Energy bounds for the spin-1 XX–Ising chain with nickel-mean bonds

An infinite chain has spins Sₙ of length 1 (ħ = 1). A bond of type A adds 0.75 (SˣₙSˣₙ₊₁ + SʸₙSʸₙ₊₁) to H, and one of type B adds SᶻₙSᶻₙ₊₁. Each site adds (Sᶻₙ)². The letters are those of the infinite word that A → ABBB, B → A generates. Bound the ground-state energy per site, e.

Bounds are rounded outwards (lower ones down, upper ones up). Gaps come from the printed bounds.

The word begins ABBBAAAABBBABBBABBBABBBA. The letter counts transform by [[1, 1], [3, 0]], with leading eigenvalue (1 + √13)/2, so A and B have frequencies (−1 + √13)/6 and (7 − √13)/6. Counting longer words in the substituted ones gives theirs likewise. Share each term equally among the windows of three spins that hold it. H is the sum of the windows' operators, so e is at least the mean of their lowest levels.

bonds | frequency | operator | lowest level
AA | (−5 + 2√13)/9 | 0.375 (Sˣ₁Sˣ₂ + Sʸ₁Sʸ₂) + 0.375 (Sˣ₂Sˣ₃ + Sʸ₂Sʸ₃) + (1/3) (Sᶻ₁)² + (1/3) (Sᶻ₂)² + (1/3) (Sᶻ₃)² | −0.56238
AB | (7 − √13)/18 | 0.375 (Sˣ₁Sˣ₂ + Sʸ₁Sʸ₂) + 0.5 Sᶻ₂Sᶻ₃ + (1/3) (Sᶻ₁)² + (1/3) (Sᶻ₂)² + (1/3) (Sᶻ₃)² | (8 − √226)/24 ≈ −0.29305
BA | (7 − √13)/18 | 0.5 Sᶻ₁Sᶻ₂ + 0.375 (Sˣ₂Sˣ₃ + Sʸ₂Sʸ₃) + (1/3) (Sᶻ₁)² + (1/3) (Sᶻ₂)² + (1/3) (Sᶻ₃)² | (8 − √226)/24 ≈ −0.29305
BB | (7 − √13)/9 | 0.5 Sᶻ₁Sᶻ₂ + 0.5 Sᶻ₂Sᶻ₃ + (1/3) (Sᶻ₁)² + (1/3) (Sᶻ₂)² + (1/3) (Sᶻ₃)² | 0

So e ≥ −0.2487.

From above, cut the chain into blocks in symmetrized ground states, so that cut bonds average to zero. For example, open blocks have ground energies −0.458 for A, 0.000 for B, −1.341 for AAA, −0.897 for AAB, −0.458 for ABB, −0.458 for BAB and 0.000 for BBB. Optimized cuts give e ≤ −0.123 for blocks of up to 2 spins, −0.159 for 4, −0.1950 for 6, −0.1950 for 8 and −0.1950 for 10. With up to six, the main blocks are AAAA (41% of the spins), a lone spin (38%) and A (21%). After 8 substitutions A and B become blocks of 1159 and 508 spins that tile the chain with the frequencies of A and B. On them, matrix-product states of bond dimension 16 have energies of at most −227.72 and −97.52, so the mean energy over the mean length gives e ≤ −0.1948.

In the optimized lower bounds below, each window may pass to the next any operator on their common spins, which can beat the shares printed above. A gap is the distance to −0.1950, as a fraction of that bound's depth below the infinite-temperature energy of 2/3.

spins | words | equal shares | gap | optimized | gap | time
3 | 4 | −0.2487 | 6.2% | −0.220 | 2.9% | 0.2 s
4 | 7 | −0.233 | 4.4% | −0.2032 | 0.95% | 0.9 s
5 | 9 | −0.225 | 3.5% | −0.1976 | 0.30% | 11 s

Hence −0.1976 ≤ e ≤ −0.1950. The lower bound comes from the optimized windows of five spins in this table, by a separate certificate that is not printed.